Magnetization steps of spins 5/2 on a square antiprism

All 8 sites have spin s = 5/2. H = Σ J Sᵢ·Sⱼ over 16 bonds:
J = 1 on 1–2, 1–4, 1–5, 1–6, 2–3, 2–6, 2–7, 3–4, 3–7, 3–8, 4–5, 4–8, 5–6, 5–8, 6–7, 7–8
Bound the lowest energy E(S) of each total spin. With M the total Sᶻ, which M are provably the ground state's in H − hM?

Bounds on E(S) are rounded outwards (lower ones down, upper ones up). Gaps, steps and percentages come from the printed numbers.

The polarized state has E(20) = 16×6.25 = 100. A magnon Σ uᵢS⁻ᵢ lowers this by ε if εuᵢ = Σⱼ J sⱼ(uᵢ − uⱼ). Here Σⱼ J sⱼ is 10 on every site, which leads to ε(ε − 10)(ε − 15)²(ε² − 20ε + 175/2)² = 0. The largest ε is 15 (2-fold). With each spin split into 2s spins 1/2, magnons are bosons whose hard cores and SᶻSᶻ repulsion (J > 0) only raise the energy, so E(20 − k) ≥ 100 − 15k, and ε is the saturation field. A mode with this ε has u = 1 on {1,3} and −1 on {2,4}, and 0 elsewhere.

For S = 2, split H − 2.75M into solvable pieces and their symmetry images, whose minima add up to a lower bound. S(A) sums the spins on the sites A, and a ⊗ b → c gives the sizes of two spins and of their sum. M′ is a piece's own M:
  0.25 S(1,2,6)² − 0.75M′ is least at spin 1/2: 0.25×0.75 − 0.75×(1/2) = −0.1875 [8 images]
  0.5 S(1,3)·S(2,4) − 0.5M′ is least at 5 ⊗ 5 → 0: 0.5×(−30) − 0.5×0 = −15; likewise S(5,7)·S(6,8)
Bonds in several pieces get their full J: 2×0.5 = 1 on 1–2, 1–5 (and bonds equivalent by symmetry). The pieces' fields total 3×0.75 + 0.5 = 2.75 on every site. Subtract the squares' s(s+1) terms, 52.5. The sum is −8×0.1875 − 2×15 − 52.5 = −84, so at M = S, E(S) ≥ −84 + 2.75S.

A moment bound minimizes ⟨H⟩ requiring only ⟨O†O⟩ ≥ 0 for spin polynomials O of a given degree (at degree 3, scalars and vectors on connected sites), and that S² acts as S(S+1) in the moments used. From degree 2 it also uses two facts about a sector's lowest state: ⟨[H, Sᵢ·Sⱼ×Sₖ]⟩ = 0, and ⟨[O, [H, O]]⟩ ≥ 0 for O = Σ c Sᵢ·Sⱼ. At S = 2 the sizes are 4 (<0.1 s), 42 (<0.1 s) and 258 (0.4 s) moments. Certified bounds on E(S), with the pieces retuned for each S:
S | multiplets | magnons ≥ | pieces ≥ | degree 1 ≥ | degree 2 ≥ | degree 3 ≥ | trial ≤
19 | 7 | 85.00 | 83.75 | 72.49 | 84.74 | 84.99 | 85.00
18 | 28 | 70.00 | 67.50 | 58.24 | 70.24 | 70.47 | 70.48
17 | 84 | 55.00 | 52.25 | 44.74 | 56.49 | 56.78 | 56.94
16 | 210 | 40.00 | 38.00 | 31.99 | 43.49 | 43.82 | 43.89
15 | 462 | 25.00 | 24.25 | 19.99 | 31.25 | 31.61 | 31.82
14 | 916 | 10.00 | 11.50 | 8.74 | 19.76 | 20.15 | 20.26
13 | 1660 | −5.00 | −0.25 | −1.76 | 9.03 | 9.43 | 9.67
12 | 2779 | −20.00 | −12.00 | −11.51 | −0.94 | −0.54 | −0.40
11 | 4333 | −35.00 | −21.75 | −20.51 | −10.16 | −9.76 | −9.48
10 | 6328 | −50.00 | −31.50 | −28.76 | −18.62 | −18.22 | −18.05
9 | 8680 | −65.00 | −40.25 | −36.26 | −26.32 | −25.93 | −25.64
8 | 11,200 | −80.00 | −48.00 | −43.01 | −33.26 | −32.88 | −32.69
7 | 13,600 | −95.00 | −55.25 | −49.01 | −39.44 | −39.07 | −38.76
6 | 15,520 | −110.00 | −61.50 | −54.26 | −44.86 | −44.49 | −44.29
5 | 16,576 | −125.00 | −66.75 | −58.76 | −49.51 | −49.15 | −48.85
4 | 16,429 | −140.00 | −72.00 | −62.51 | −53.40 | −53.05 | −52.86
3 | 14,875 | −155.00 | −75.25 | −65.51 | −56.53 | −56.17 | −55.89
2 | 11,900 | −170.00 | −78.50 | −67.76 | −58.89 | −58.53 | −58.38
1 | 7700 | −185.00 | −80.50 | −69.26 | −60.46 | −60.11 | −59.87
0 | 2666 | −200.00 | −81.00 | −70.01 | −61.21 | −60.88 | −60.85

Relative to the spectrum's width, about 100 + 60.85 = 160.85, the worst gaps to the trial energies are 87% for magnons (at S = 0), 13% for pieces (at S = 1), 7.8% for degree 1 (at S = 19), 0.42% for degree 2 (at S = 7) and 0.19% for degree 3 (at S = 7).

M = S is lowest wherever its trial energy − hS is below the lower bound − hS′ of every other spin S′. That proves these steps below saturation:
  M = 0 between h = 0 and −60.11 + 60.85 = 0.74
  M = 1 between h = −59.87 + 60.88 = 1.01 and −58.53 + 59.87 = 1.34
  M = 2 between h = −58.38 + 60.11 = 1.73 and −56.17 + 58.38 = 2.21
  M = 3 between h = −55.89 + 58.53 = 2.64 and −53.05 + 55.89 = 2.84
  M = 4 between h = −52.86 + 56.17 = 3.31 and −49.15 + 52.86 = 3.71
  M = 5 between h = −48.85 + 53.05 = 4.2 and −44.49 + 48.85 = 4.36
  M = 6 between h = −44.29 + 49.15 = 4.86 and −39.07 + 44.29 = 5.22
  M = 7 between h = −38.76 + 44.49 = 5.73 and −32.88 + 38.76 = 5.88
  M = 8 between h = −32.69 + 39.07 = 6.38 and −25.93 + 32.69 = 6.76
  M = 9 between h = −25.64 + 32.88 = 7.24 and −18.22 + 25.64 = 7.42
  M = 10 between h = −18.05 + 25.93 = 7.88 and −9.76 + 18.05 = 8.29
  M = 11 between h = −9.48 + 18.22 = 8.74 and −0.54 + 9.48 = 8.94
  M = 12 between h = −0.4 + 9.76 = 9.36 and 9.43 + 0.4 = 9.83
  M = 13 between h = 9.67 + 0.54 = 10.21 and 20.15 − 9.67 = 10.48
  M = 14 between h = 20.26 − 9.43 = 10.83 and 31.61 − 20.26 = 11.35
  M = 15 between h = 31.82 − 20.15 = 11.67 and 43.82 − 31.82 = 12
  M = 16 between h = 43.89 − 31.61 = 12.28 and 56.78 − 43.89 = 12.89
  M = 17 between h = 56.94 − 43.82 = 13.12 and 70.47 − 56.94 = 13.53
  M = 18 between h = 70.48 − 56.78 = 13.7 and 85 − 70.48 = 14.52
  M = 19 between h = 85 − 70.47 = 14.53 and 100 − 85 = 15
The widest of these, at 9/10 of the full M, spans 5.5% of the saturation field.